Ground state of a quantum graph with two independent loops and seven Dirichlet ends

The wires are AB, AI, BC, BD, CE, DF, EF, FG, GH, HI, AO, CO, DO, EO, GO, HO, IO of length 1. On each, the Hamiltonian is −d²/dx². At an end marked O, ψ = 0. At the vertices A to I, ψ is continuous and its outgoing slopes add up to zero. Bound the lowest level λ₁.

Bounds are rounded outwards (lower ones down, upper ones up), and the tabulated energies are rounded up. Gaps come from the printed bounds.

The total length is 17, and every point has two routes to O that share no wire, so rearrangement onto an interval gives λ₁ ≥ π²/289 ≥ 0.0341.

The torsion function w solves −w″ = 1. Its vertex values, named after the vertices, obey Σ(own − neighbour's)/ℓ = Σℓ/2, summed over a vertex's wires, of lengths ℓ:

6A − 2B − 2I = 3
−2A + 6B − 2C − 2D = 3
−2B + 6C − 2E = 3
−2B + 6D − 2F = 3
−2C + 6E − 2F = 3
−2D − 2E + 6F − 2G = 3
−2F + 6G − 2H = 3
−2G + 6H − 2I = 3
−2A − 2H + 6I = 3

So (A, B, C, D, E, F, G, H, I) = (165, 219, 174, 189, 174, 219, 165, 147, 147)/86.

wire | ℓ | w, with x from the first end | maximum | ∫w | ∫w²
AB | 1 | 165/86 + 97x/86 − x²/2 | 2.547 at B | 2.316 | 5.398
AI | 1 | 165/86 + 25x/86 − x²/2 | 1.961 at x = 25/86 | 1.897 | 3.605
BC | 1 | 219/86 − x/43 − x²/2 | 2.547 at B | 2.368 | 5.633
BD | 1 | 219/86 + 13x/86 − x²/2 | 2.558 at x = 13/86 | 2.455 | 6.041
CE | 1 | 87/43 + x/2 − x²/2 | 2.148 at x = 1/2 | 2.107 | 4.439
DF | 1 | 189/86 + 73x/86 − x²/2 | 2.558 at x = 73/86 | 2.455 | 6.041
EF | 1 | 87/43 + 44x/43 − x²/2 | 2.547 at F | 2.368 | 5.633
FG | 1 | 219/86 − 11x/86 − x²/2 | 2.547 at F | 2.316 | 5.398
GH | 1 | 165/86 + 25x/86 − x²/2 | 1.961 at x = 25/86 | 1.897 | 3.605
HI | 1 | 147/86 + x/2 − x²/2 | 1.834 at x = 1/2 | 1.793 | 3.215
AO | 1 | 165/86 − 61x/43 − x²/2 | 1.919 at A | 1.043 | 1.395
CO | 1 | 87/43 − 131x/86 − x²/2 | 87/43 at C | 1.095 | 1.541
DO | 1 | 189/86 − 73x/43 − x²/2 | 2.198 at D | 1.182 | 1.801
EO | 1 | 87/43 − 131x/86 − x²/2 | 87/43 at E | 1.095 | 1.541
GO | 1 | 165/86 − 61x/43 − x²/2 | 1.919 at G | 1.043 | 1.395
HO | 1 | 147/86 − 52x/43 − x²/2 | 1.709 at H | 0.938 | 1.125
IO | 1 | 147/86 − 52x/43 − x²/2 | 1.709 at I | 0.938 | 1.125

For a positive function, the least value of −w″/w is a lower bound (Barta), so λ₁ ≥ 1/max w ≥ 0.3909. As a trial state, w gives λ₁ ≤ ∫w/∫w² ≈ 29.31/58.93, at most 0.4974.

Grounding one more vertex (ψ = 0 there) gives a lowest level of at most λ₂. The new torsion function peaks at 2.286 for A, 1.935 for B, 2.042 for C, 13/8 for D, 2.042 for E, 1.935 for F, 2.286 for G, 2.369 for H and 2.369 for I. With D grounded it has A = 3/2, B = 3/2, C = 3/2, E = 3/2, F = 3/2, G = 3/2, H = 3/2, I = 3/2 and peaks on AB, on AI, on BC, on CE, on EF, on FG, on GH and on HI, so Barta gives λ₂ ≥ 0.615.

With more digits, the energy of w is 29.3062/58.9295 ≈ 0.49731, and its variance is 17/58.9295 − 0.49731² ≈ 0.04116. Temple's bound is 0.49731 − 0.04116/(0.615 − 0.49731), so λ₁ ≥ 0.1475, no better than Barta's 0.3909. Each further step solves −v″ = w and replaces w by v. The table gives its energy and variance, and Temple's bound both with λ₂ ≥ 0.615 and with λ₂ ≥ 1.1, which an exact count of levels proves.

step | upper | variance | lower, with 0.615 | with 1.1 | smaller gap/upper | time so far
1 | 0.49731 | 0.04116 | 0.1475 | 0.4290 | 14% | <1 ms
2 | 0.48931 | 0.00081 | 0.4828 | 0.4879 | 0.29% | 2 ms
3 | 0.48841 | 0.00013 | 0.48738 | 0.48819 | 0.045% | 5 ms
4 | 0.4882415 | 2.44×10⁻⁵ | 0.488049 | 0.488201 | 0.0083% | 7 ms